Quantum Max Cut on a graph with 7 vertices and 16 edges

On 7 qubits, hᵢⱼ = (1 − SWAPᵢⱼ)/2 projects on a singlet. Bound the top eigenvalue λ of Σ hᵢⱼ over the 16 edges 1–2, 1–3, 1–5, 1–7, 2–3, 2–5, 2–7, 3–4, 3–6, 3–7, 4–5, 4–6, 4–7, 5–6, 5–7, 6–7.

Bounds are rounded outwards (lower ones down, upper ones up). Percentages come from the printed bounds, and the share of λ that the matching achieves is rounded down.

Any state's score bounds λ from below. A maximum cut, {1,2,4,6} | {3,5,7}, misses 1–2, 3–7, 4–6, 5–7, and scores 12/2 as a product state. Singlets on the matching 1–7, 3–6, 4–5 leave 1/4 on the other edges, and score 3 + 13/4 = 6.25.

From above, a star of d edges has Σh ≤ (d+1)/2, so the positive parts of 2⟨h⟩ − 1 form a fractional matching. Its dual, yᵢ + yⱼ ≥ 1 with y = 1/2 on every vertex, gives λ ≤ (16 + 3.5)/2 = 9.75.

Squares of Hermitian operators are nonnegative, and expand by h² = h and {hᵢⱼ, hᵢₖ} = (hᵢⱼ + hᵢₖ − hⱼₖ)/2. Images are under the 16 symmetries generated by (4 6), (3 5), (1 2) and (1 4)(2 6).
  (9 − 6h₁₂ − 4(h₁₃ + h₁₅ + h₁₇))² = 81 − 36h₁₂ − 28(h₁₃ + h₁₅ + h₁₇) − 12(h₂₃ + h₂₅ + h₂₇) − 8(h₃₅ + h₃₇ + h₅₇), weight 2, 4 images
  (7 − 3(h₁₃ + h₂₃ + h₃₄ + h₃₆ + h₃₇))² = 49 − 15(h₁₃ + h₂₃ + h₃₄ + h₃₆ + h₃₇) − 4.5(h₁₂ + h₁₄ + h₁₆ + h₁₇ + h₂₄ + h₂₆ + h₂₇ + h₄₆ + h₄₇ + h₆₇), weight 10, 2 images
  (7 − 3(h₁₇ + h₂₇ + h₃₇ + h₄₇ + h₅₇ + h₆₇))² ≤ 49 − 10.5(h₁₇ + h₂₇ + h₃₇ + h₄₇ + h₅₇ + h₆₇) − 4.5(h₁₂ + h₁₃ + h₁₅ + h₂₃ + h₂₅ + h₃₄ + h₃₆ + h₄₅ + h₄₆ + h₅₆) (non-edges dropped), weight 10
The weighted sum is ≥ 0, with constant 4×2×81 + 2×10×49 + 10×49 = 2118. Dropping non-edges, each coefficient of −h should reach 275:
  1–2, 4–6: 2×2×36 + 3×10×4.5 = 279
  8 edges like 1–3: 2×28 + 2×12 + 10×15 + 10×4.5 = 275
  1–7, 2–7, 4–7, 6–7: 2×28 + 2×12 + 2×10×4.5 + 10×10.5 = 275
  3–7, 5–7: 4×2×8 + 10×15 + 10×10.5 = 319
So λ ≤ 2118/275 < 7.7019.

Diagonalization certifies 7.49999 ≤ λ ≤ 7.50001. Measured from the lower end, the stars are 30% off and these squares 2.7%. At level k of a hierarchy, a semidefinite program finds the best sum of squares of degree-k polynomials in Paulis or swaps:
  Pauli level 1 (6 moments): λ ≤ 10.0001, 33% off
  swap level 1 (22 moments): λ ≤ 7.5021, 0.028% off
  Pauli level 2 (22 moments): λ ≤ 7.50045, 0.0061% off
  swap level 2 (36 moments, 0.5 s): λ ≤ 7.50001, <0.001% off

Total spin 7/2 scores 0. For each lower total spin S, the top eigenvalue, and its bound from swap level 1 with ⟨hS²⟩ = S(S+1)⟨h⟩ imposed:
  S = 5/2, irrep [6,1], dimension 7 − 1 = 6: 3.5; bound 3.501
  S = 3/2, irrep [5,2], dimension 21 − 7 = 14: 6; bound 6.001
  S = 1/2, irrep [4,3], dimension 35 − 21 = 14: 7.5; bound 7.501
Only S = 1/2 has a bound reaching λ.

By the printed squares alone, the matching achieves 6.25/7.7019 ≥ 81.1% of λ.